The order of the levels of a one-electron model of Cl⁸⁺

In the continuum in three dimensions, H = −½∇² + V(r) in atomic units, with V(r) = −(9 + 8/(1 + 3.4(e^(1.4r) − 1)))/r. The parameters are round model values. A level's label starts with its number of radial nodes plus ℓ + 1. In what order do the bound levels come, as 9 spin-½ particles fill them, and how short a proof does each step have?

Bounds are rounded outwards (lower ones down, upper ones up), and each staircase's heights away from the curve that it bounds, sometimes with an extra margin. Gaps between levels come from the printed numbers.

At a fixed energy ε, w = √r times the radial function obeys w″ = Qw in the variable ln r, with Q = (ℓ + ½)² + 2r²(V − ε). By Sturm's theorem its zeros count the sector's levels below ε, and raising Q can only remove zeros. So a staircase above Q can prove that one level is below ε, and a staircase below Q that the next is above. The table lists consecutive levels from a validated integration, with the running number of states. It then gives the gap to the next level, between the middles of their intervals and relative to the lower one's binding energy, a separating ε, and the fewest steps found for the two staircases, with at most 60 each and round radii.

level | E between | states | gap | ε | steps
1s | −116.0 and −115.9 | 2 | 83% | −49 | 5 + 4
2s | −20.13 and −20.12 | 4 | 7.6% | – | none found
2p | −18.60 and −18.59 | 10 | 63% | −13 | 7 + 6
3s | −6.960 and −6.959 | 12 | 7.0% | – | none found
3p | −6.471 and −6.470 | 18 | 11% | −6 | 32 + 24
3d | −5.777 and −5.776 | 28 | 41% | −5.1 | 11 + 9
4s | −3.423 and −3.422 | 30 | 5.6% | – | none found
4p | −3.230 and −3.229 | 36 | 8.3% | −3.04 | 48 + 57
4d | −2.963 and −2.962 | 46 | – | – | –
In this model the 9 particles leave one place free in 2p.

Three of these pairs of staircases are written out below. On a step of height ±k², let a be k times its length in ln r. Then y = w′/w becomes k(y + k tanh a)/(k + y tanh a) for +k², and k(y − k tan a)/(k + y tan a) for −k². A finite first step starts w at y = k, and the last step adds a zero if it's entered with y < −k. A wall is an infinitely high step, which starts w at zero or ends the count. Each row gives the radius where a step ends, its height (proved in interval arithmetic), a, the new y and the zeros so far. The proof itself uses unrounded a and y.

For 1s < −49, Q = 0.25 − 18r + 98r² − 80r/(17e^(1.4r) − 12), and a staircase above Q must give at least one zero:
r | height | a | y | zeros
0.0185 | 0.26 | – | 0.5099 | 0
0.045 | −0.32 | 0.5028 | 0.1329 | 0
0.2 | −0.95 | 1.454 | −3.779 | 0
0.41 | 7.54 | 1.971 | 3.513 | 1
∞ | wall | – | – | 1

For 2s > −49, Q = 0.25 − 18r + 98r² − 80r/(17e^(1.4r) − 12), and a staircase below Q must give at most one zero:
r | height | a | y | zeros
0.006 | 0.05 | – | 0.2236 | 0
0.024 | −0.47 | 0.9504 | −0.5052 | 0
0.3 | −1.69 | 3.283 | −0.7315 | 1
∞ | 1.93 | – | k ≈ 1.389 | 1

For 2p < −13, Q = 2.25 − 18r + 26r² − 80r/(17e^(1.4r) − 12), and a staircase above Q must give at least one zero:
r | height | a | y | zeros
0.084 | 2.26 | – | 1.503 | 0
0.15 | −0.02 | 0.08200 | 0.7962 | 0
0.23 | −1.2 | 0.4682 | 0.1771 | 0
0.49 | −2.12 | 1.101 | −2.172 | 0
0.67 | 0.16 | 0.1251 | −6.550 | 0
1.15 | 14.68 | 2.070 | 4.328 | 1
∞ | wall | – | – | 1

For 3s > −13, Q = 0.25 − 18r + 26r² − 80r/(17e^(1.4r) − 12), and a staircase below Q must give at most two zeros:
r | height | a | y | zeros
0.0059 | 0.05 | – | 0.2236 | 0
0.0185 | −0.35 | 0.6761 | −0.1926 | 0
0.042 | −1.02 | 0.8281 | −1.631 | 0
0.16 | −3.35 | 2.448 | −0.06312 | 1
0.83 | −4.65 | 3.550 | −1.009 | 2
∞ | 1.65 | – | k ≈ 1.285 | 2

For 3d < −5.1, Q = 6.25 − 18r + 10.2r² − 80r/(17e^(1.4r) − 12), and a staircase above Q must give at least one zero:
r | height | a | y | zeros
0.195 | 6.26 | – | 2.502 | 0
0.31 | 1.62 | 0.5900 | 1.556 | 0
0.41 | −0.09 | 0.08388 | 1.066 | 0
0.51 | −1.21 | 0.2401 | 0.6439 | 0
0.63 | −2.07 | 0.3040 | 0.1688 | 0
1.05 | −2.76 | 0.8486 | −1.540 | 0
1.25 | −1.47 | 0.2114 | −2.474 | 0
1.45 | 0.61 | 0.1159 | −3.758 | 0
1.75 | 5.24 | 0.4305 | −8.470 | 0
2.65 | 29.87 | 2.268 | 6.037 | 1
∞ | wall | – | – | 1

For 4s > −5.1, Q = 0.25 − 18r + 10.2r² − 80r/(17e^(1.4r) − 12), and a staircase below Q must give at most three zeros:
r | height | a | y | zeros
0.0053 | 0.07 | – | 0.2646 | 0
0.0155 | −0.26 | 0.5472 | −0.03501 | 0
0.03 | −0.7 | 0.5525 | −0.5654 | 0
0.054 | −1.38 | 0.6905 | −2.550 | 0
0.17 | −3.94 | 2.276 | −0.08765 | 1
0.26 | −5.41 | 0.9883 | −3.838 | 1
1.55 | −9.24 | 5.427 | −0.1358 | 3
2 | −4.06 | 0.5136 | −1.323 | 3
∞ | 4.45 | – | k ≈ 2.110 | 3